Particular solutions in a convex quadrilateral

The vertices are A(0, 0), B(6, 0), C(7, 6) and D(0, 6), anticlockwise. Enclose the lowest eigenvalues of the continuum −∇² with hard walls.

Bounds are rounded outwards (lower ones down, upper ones up), and the relative error ε is rounded up.

In polar coordinates about a corner, with θ = 0 on the next side and continuous across the polygon, write [ν] = J_ν(0.715r) sin νθ. If ν is a multiple of 180°/angle, this vanishes on both adjacent sides. The sum u of the terms below solves −∇²u = 0.715²u exactly, and is fitted to be small on the walls. Every fit starts from an accurate finite-element estimate of the level.

corner | angle | terms | r, θ at (3, 3) | value there
A | 90° | 3.46[2] + 0.46[4] − 3.8[6] | 4.243, 45.0° | 1.7290
B | 99.46° | 1.09[1.810] − 0.29[3.619] − 0.99[5.429] | 4.243, 54.5° | 0.5722
C | 80.54° | 0.05[2.235] − 0.12[4.470] | 5.000, 36.9° | 0.0184
D | 90° | −2.64[2] + 0.28[4] + 2.69[6] | 4.243, 45.0° | −1.3167

side | u at its midpoint, corner by corner | proved bound on its size along the side
AB | 0.0440 − 0.0414 = 0.0026 | 0.019
BC | −0.089 + 0.080 = −0.009 | 0.028
CD | 0.035 − 0.041 = −0.006 | 0.021
DA | 0.0450 − 0.0439 = 0.0011 | 0.020

On the disc of radius 3 about (3, 3), the angular mean of u is 1.003 J₀(0.715r), whose square integrates to 1.003²π×3²(J₀² + J₁²), with J₀ = 0.141 and J₁ = 0.563 at the rim. So ‖u‖ ≥ 3.09. Then ε = (wall maximum)√area/‖u‖ ≤ 0.028√39/3.09 ≤ 0.057, and Moler–Payne puts a level between 0.715²/(1 ± ε), in [0.483, 0.543]. It is λ₁, since finite elements prove λ₂ ≥ 1.19. Longer sums, with the wavenumber refitted, give:

terms | relative error ε | lower | upper | time
16 | 0.0019 | 0.5086 | 0.5106 | 0.1 s
24 | 1.3×10⁻⁵ | 0.509570 | 0.509584 | 0.1 s
32 | 7.1×10⁻⁸ | 0.509576787 | 0.509576860 | 0.1 s

With one corner left out and all 32 terms placed at the others, ε is 0.00081 without B (ν = 1.810), 0.00018 without C (ν = 2.235), 0.00018 without D (ν = 2) and 3.5×10⁻⁵ without A (ν = 2).

Higher levels are enclosed in the same way, and numbered by finite-element bounds on their neighbours.

level | the one before ≤ | the next ≥ | ε, 32 terms | enclosure
2 | 0.510 | 1.32 | 9.2×10⁻⁶ | 1.206646 to 1.206669
3 | 1.21 | 1.99 | 1.8×10⁻⁶ | 1.3387536 to 1.3387585
4 | 1.34 | 2.34 | 5.3×10⁻⁵ | 2.02684 to 2.02706